Lowest energy at 1 flux quantum per cell in a rectangular lattice with plane group p2mm

A spinless charge in the infinite plane has H = (−i∇ − A)² + V, with

V = 0.1 C₁ + 0.2 C₂
C₁ = cos x
C₂ = cos x cos y

The coordinates are the phases bᵢ·r of the cell's reciprocal basis, so ∇² = ∂x² + 2∂y², with energies in units of ħ²b₁²/2m. Reciprocal vectors G = (h, j) have integer entries, and |G|² = h² + 2j². Lengths are in units of 1/b₁. The field B = curl A is uniform, and B times the cell's area is 2π × 1. Bound the bottom E₀ of the spectrum.

Bounds are rounded outwards (lower ones down, upper ones up) unless marked ≈, and the factors exp(−X/2) and √(1 − exp(−X)) below are rounded up. Percentages come from the printed numbers.

The cell's area is 4π²/√2, so B ≈ 0.2250791, and without V the Landau levels are (2n + 1)B. Term by term, V ≥ v = −(0.1×1 + 0.2×1) = −0.3. Hence E₀ ≥ B + v ≥ −0.0750. By the diamagnetic inequality, E₀ is also at least its value with no field, which plane waves put above −0.0084. To mix the two, let K = (−i∇ − A)² ≥ B and write H = 0.8K + (0.2K + V). The bracket is at least the bottom of −0.2∇² + V, which plane waves put above −0.0424. So E₀ ≥ 0.8B − 0.0424 ≥ 0.1376, better than either.

Let P project on the lowest Landau level. It turns a wave exp(iG·r) into exp(−X/2) times a unitary, with X = |G|²/2B. These are the waves of V and V²:

wave | G² | sum of coefficients' sizes ≤ | X | exp(−X/2) ≤
C₁ | 1 | 1 | 2.22 | 0.330
C₂ | 3 | 1 | 6.66 | 0.036
C₃ = cos y | 2 | 1 | 4.44 | 0.109
C₄ = cos 2x | 4 | 1 | 8.89 | 0.012
C₅ = cos 2x cos y | 6 | 1 | 13.3 | 0.002
C₆ = cos 2y | 8 | 1 | 17.8 | 0.001
C₇ = cos 2x cos 2y | 12 | 1 | 26.7 | 0.001

So ‖PVP‖ ≤ 0.1×0.33 + 0.2×0.036 = 0.0402. Each wave leaks out of the level with amplitude √(1 − exp(−X)), so the squared coupling to higher levels is at most (0.1×0.945 + 0.2×1)² ≤ 0.0868. It's also at most ‖PV²P‖, and
V² = 0.015 + 0.02 C₃ + 0.015 C₄ + 0.02 C₅ + 0.01 C₆ + 0.01 C₇
makes that at most 0.015 + 0.02×0.109 + 0.015×0.012 + 0.02×0.002 + 0.01×0.001 + 0.01×0.001 ≤ 0.0175. The two blocks of H are at least B − 0.0402 ≥ 0.18487 and 3B + v ≥ 0.37523. The 2×2 matrix with that diagonal and squared coupling 0.0175 gives E₀ ≥ 0.1170, which is no improvement. From above, the level's Gaussian state damps each wave by exp(−X). Centred at (1, 0)π, where C₁ ≈ −1.00 and C₂ ≈ −1.00, it gives E₀ ≤ 0.2140.

The unitaries for (1, 0) and (0, 1) commute up to exp(±2πi × 1), so they reduce to plain phases exp(iθ₁) and exp(iθ₂). Now let P keep N levels. At each θ, Ritz's method gives an upper bound. Any E < (2N + 1)B + v is a lower one if no eigenvalue falls below it on subtracting [PV²P − (PVP)²]/[(2N + 1)B + v − E] (Schur). The best state's energy is stationary in θ, so a grid of half-spacing δ misses it by at most ½Σ|V(G)|(|h| + |j|)²δ² ≈ 0.450δ², an allowance that the lower bounds include.

N | (2N + 1)B + v | E₀ ≥ | E₀ ≤ | width/(B − E₀) | allowance for θ | time
1 | 0.38 | 0.1293 | 0.1851 | 123% | 0.0015 | 0.6 s
2 | 0.83 | 0.1675 | 0.1851 | 39% | 0.00017 | 0.8 s
4 | 1.73 | 0.1764 | 0.1832 | 15% | 0.00017 | 0.8 s
8 | 3.53 | 0.17947 | 0.18039 | 2.0% | 1.9×10⁻⁵ | 0.7 s
32 | 14.33 | 0.179713 | 0.179733 | 0.044% | 1.9×10⁻⁵ | 1.3 s

So 0.179713 ≤ E₀ ≤ 0.179733, and the lattice lowers the energy by between 0.045346 and 0.045367. The lowest level's upper bound alone finds 88% of the proved 0.045346. At other fields:

flux quanta | B | E₀ | B − E₀
0 | 0 | [−0.0084, −0.0083] | [0.0083, 0.0084]
1 | 0.2250791 | [0.179713, 0.179733] | [0.045346, 0.045367]
2 | 0.45016 | [0.3864, 0.3865] | [0.0636, 0.0638]